Temple's inequality by Wick ordering in two dimensions

(a) A particle in two dimensions has H = −∇² + V with V = x⁴ + y⁴ + x²y/5 (ħ²/2m = 1). E₀ is its lowest energy. Enclose E₀ from the mean and variance of H in a Gaussian.
(b) As in (a), with V = x⁴ + y⁴ + x²y/5 + y².
(c) As in (a), with V = x⁴ + y⁴ + x²y/5 + 4y².

Bounds are rounded outwards (lower ones down, upper ones up), and energy variances are rounded up. Gaps and percentages come from the rounded numbers as printed.

(a) The ground state is unchanged by every reversal of coordinates that keeps V; let E₁ be the next such level. With V₀ = x² + 16y²/9,
  V − V₀ = (x² − y²/10 − 3/5)² + (99/100)(y² − 854/891)² + (1/5)(xy + x/2)² + 3x²/20 − 10180/8019
V₀'s first such excited state is the one that grows as y times its Gaussian, at 1 + 4/3 + 8/3 = 5, so E₁ ≥ 5 − 10180/8019 > 37/10 = ρ. If E₁ ≥ ρ, then (H − E₀)(H − ρ) ≥ 0, so a state of mean energy η < ρ and variance σ² gives Temple's bounds η − σ²/(ρ − η) ≤ E₀ ≤ η.

If a Gaussian φ² gives x the variance α, the Wick powers :x²: = x² − α, :x³: = x³ − 3αx and :x⁴: = x⁴ − 6αx² + 3α² are orthogonal, with ⟨(:xⁿ:)²⟩ = n!αⁿ. Mixed powers are their products. In them, the constant term of Hφ/φ is η and the rest gives σ².

Take φ = e^(−x² − y²), with variances (1/4, 1/4). Then
  Hφ/φ = x⁴ + y⁴ + x²y/5 − 4x² − 4y² + 4
    = :x⁴: + :y⁴: + (1/5):x²y: − (5/2):x²: − (5/2):y²: + (1/20):y: + 19/8
  σ² = (3/32) + (3/32) + (1/5)²(1/32) + (5/2)²(1/8) + (5/2)²(1/8) + (1/20)²(1/4) ≤ 1.76
with 44% of that from :x²:. So η = 19/8 and E₀ ≥ 19/8 − 1.76/(37/10 − 19/8) = 2219/2120 > 1.04.

Take φ = e^(−3x²/4 − 3y²/4), with variances (1/3, 1/3). Then
  Hφ/φ = x⁴ + y⁴ + x²y/5 − 9x²/4 − 9y²/4 + 3
    = :x⁴: + :y⁴: + (1/5):x²y: − (1/4):x²: − (1/4):y²: + (1/15):y: + 13/6
  σ² = (8/27) + (8/27) + (1/5)²(2/27) + (1/4)²(2/9) + (1/4)²(2/9) + (1/15)²(1/3) ≤ 0.625
with 47% of that from :x⁴:. So η = 13/6 and E₀ ≥ 13/6 − 0.625/(37/10 − 13/6) = 971/552 > 1.75.

So 1.75 ≤ E₀ ≤ 2.17, a gap of 20% of the zero-point energy (2.12). Numerically (uncertified) E₀ ≈ 2.120. On the same scale the lower bounds 1.04 and 1.75 miss it by 51% and 17%, and the upper bounds 2.38 and 2.17 by 12% and 2.4%.

(b) With V₀ = x² + 9y²/4,
  V − V₀ = (x² + y/10 − 1/2)² + (y² − 3/4)² + (6/25)(y + 5/24)² − 79/96
V₀'s first such excited state is the one that grows as y times its Gaussian, at 1 + 3/2 + 3 = 11/2, so E₁ ≥ 11/2 − 79/96 > 23/5 = ρ.

Take φ = e^(−x² − y²), with variances (1/4, 1/4). Then
  Hφ/φ = x⁴ + y⁴ + x²y/5 − 4x² − 3y² + 4
    = :x⁴: + :y⁴: + (1/5):x²y: − (5/2):x²: − (3/2):y²: + (1/20):y: + 21/8
  σ² = (3/32) + (3/32) + (1/5)²(1/32) + (5/2)²(1/8) + (3/2)²(1/8) + (1/20)²(1/4) ≤ 1.26
with 62% of that from :x²:. So η = 21/8 and E₀ ≥ 21/8 − 1.26/(23/5 − 21/8) = 6279/3160 > 1.987.

Take φ = e^(−5x²/6 − 5y²/6), with variances (3/10, 3/10). Then
  Hφ/φ = x⁴ + y⁴ + x²y/5 − 25x²/9 − 16y²/9 + 10/3
    = :x⁴: + :y⁴: + (1/5):x²y: − (44/45):x²: + (1/45):y²: + (3/50):y: + 188/75
  σ² = (243/1250) + (243/1250) + (1/5)²(27/500) + (44/45)²(9/50) + (1/45)²(9/50) + (3/50)²(3/10) ≤ 0.565
with 34% of that from :x⁴:. So η = 188/75 and E₀ ≥ 188/75 − 0.565/(23/5 − 188/75) > 2.236.

So 2.236 ≤ E₀ ≤ 2.507, a gap of 11% of the zero-point energy. Numerically (uncertified) E₀ ≈ 2.4519. On the same scale the lower bounds 1.987 and 2.236 miss it by 19% and 8.8%, and the upper bounds 2.625 and 2.507 by 7.1% and 2.2%.

(c) With V₀ = x² + 4y²,
  V − V₀ = (x² + y/10 − 1/2)² + (y² − 1/2)² + (99/100)(y + 5/99)² − 199/396
V₀'s first such excited state is the one that grows as x² times its Gaussian, at 1 + 2 + 2 + 2 = 7, so E₁ ≥ 7 − 199/396 > 32/5 = ρ.

Take φ = e^(−x² − y²), with variances (1/4, 1/4). Then
  Hφ/φ = x⁴ + y⁴ + x²y/5 − 4x² + 4
    = :x⁴: + :y⁴: + (1/5):x²y: − (5/2):x²: + (3/2):y²: + (1/20):y: + 27/8
  σ² = (3/32) + (3/32) + (1/5)²(1/32) + (5/2)²(1/8) + (3/2)²(1/8) + (1/20)²(1/4) ≤ 1.26
with 62% of that from :x²:. So η = 27/8 and E₀ ≥ 27/8 − 1.26/(32/5 − 27/8) = 14319/4840 > 2.958.

Take φ = e^(−3x²/4 − 9y²/8), with variances (1/3, 2/9). Then
  Hφ/φ = x⁴ + y⁴ + x²y/5 − 9x²/4 − 17y²/16 + 15/4
    = :x⁴: + :y⁴: + (1/5):x²y: − (1/4):x²: + (13/48):y²: + (1/15):y: + 701/216
  σ² = (8/27) + (128/2187) + (1/5)²(4/81) + (1/4)²(2/9) + (13/48)²(8/81) + (1/15)²(2/9) ≤ 0.379
with 78% of that from :x⁴:. So η = 701/216 and E₀ ≥ 701/216 − 0.379/(32/5 − 701/216) > 3.125.

So 3.125 ≤ E₀ ≤ 3.246, a gap of 3.8% of the zero-point energy. Numerically (uncertified) E₀ ≈ 3.2188. On the same scale the lower bounds 2.958 and 3.125 miss it by 8.1% and 2.9%, and the upper bounds 3.375 and 3.246 by 4.9% and 0.85%.